Seven neutrons in the 1g9/2 shell with a repulsion in J = 8 pairs alone: bounds on the lowest I = 9/2 level

Seven neutrons occupy one j = 9/2 orbit, a finite basis of 10 states. In MeV,
H = n₈,
where n_J counts the pairs of angular momentum J = 0, 2, …, 8. The lowest level thus has as few J = 8 pairs as its quantum numbers permit. Bound E, the lowest of the two levels with total spin I = 9/2.

After allowing for any numerical error, bounds are rounded outwards (lower ones down, upper ones up). The percentage comes from the printed numbers.

⟨H⟩ depends only on the mean n_J ≥ 0, so minimizing it under any conditions that every state obeys bounds E from below. There are 7·6/2 = 21 pairs, so E ≥ 21·0 = 0. Written as a sum over pairs, I² fixes X = 6 n₂ + 20 n₄ + 42 n₆ + 72 n₈ at I(I + 1) + 7·5·j(j + 1) = 99/4 + 3465/4 = 891. These sum rules give 0.300, at n₆ = 207/10 and n₈ = 3/10.

The square of the rank-k multipole operator (k = 2, …, 9) can't be negative. Recoupled into pairs, it is G_k = 7 + 2 Σ R_k(J) n_J ≥ 0, with R_k(J) = −10{9/2 9/2 J; 9/2 9/2 k} (a 6j symbol). The three holes form pairs too. In a channel of w = 2J + 1 states, reordering the operators counts h_J = n_J + w(1 − 2·7/10) ≥ 0 of them, so n₀ ≥ 2/5, n₂ ≥ 2, n₄ ≥ 18/5, n₆ ≥ 26/5 and n₈ ≥ 34/5. With v particles unpaired (the seniority), the quasi-spin Casimir gives n₀ = (7 − v)(5 − v)/20. The levels divide into 1 with v = 1 and 1 with v = 3, so n₀ ≤ 6/5.

Of these 14 inequalities the minimum violates seven. Each step imposes the violated one that raises the bound most. Only the closest runners-up are named, and bounds come from the unrounded minima.
1. Imposing n₈ ≥ 34/5 gives E ≥ 6.8000, at n₄ = 195/22, n₆ ≈ 5.34 and n₈ = 34/5. In its place, G₂ (which was −13) would give 5.133, G₆ (which was −11) would give 4.004 and G₇ (which was −4.9) would give 3.007.
2. Imposing n₀ ≥ 2/5 gains nothing, but moves the minimum to n₀ = 2/5, n₄ = 81/10, n₆ = 57/10 and n₈ = 34/5.
3. Imposing n₂ ≥ 2 gains nothing, but moves the minimum to n₀ = 2/5, n₂ = 2, n₄ ≈ 4.83, n₆ ≈ 6.97 and n₈ = 34/5.
Now all 14 hold. The linear program's multipliers give a certificate, in which no term after the first is negative in this sector. Using Σ n_J = 21,
H = 6.8 + h₈ ≥ 6.8.
Leaving out one group at a time, the linear program falls to 5.915 without the hole pairs, and can spare seniority, the even-rank G_k or the odd-rank G_k.

Trial states in this sector bound E from above. The one of seniority 1, with n_J ≈ 1.20, 2.25, 4.05, 5.85, 7.65, gives E ≤ 7.651. One of greatest G₂, with n_J ≈ 1.15, 2.17, 4.46, 5.43, 7.78, gives E ≤ 7.785. The best I = 9/2 vector in 7 determinants (8 ms), with n_J ≈ 0.53, 2.24, 4.20, 7.24, 6.80, gives E ≤ 6.8001. Before rounding, the best vector is within 10⁻⁶ MeV of the linear program (1 ms), so 6.8000 ≤ E ≤ 6.8001 MeV. The sum rules alone fell short by 574% of the 1.1332 MeV of binding below 7.9333, the mean energy of all states.

Nearby spins have these numbers of levels, lower bound and upper bound.
I | levels | linear program | E ≤
3/2 | 1 | 6.80 | 6.81
5/2 | 1 | 6.80 | 6.81
7/2 | 1 | 6.80 | 7.80
9/2 | 2 | 6.80 | 6.81
11/2 | 1 | 6.80 | 7.76
13/2 | 1 | 6.80 | 7.93
15/2 | 1 | 7.20 | 7.50
17/2 | 1 | 7.76 | 8.41
The ground state lies at or below 6.81. Run on all 9 possible spins, listed or not, the linear program leaves I ≤ 13/2 for it, the least bound among the rest being 7.20 at I = 15/2.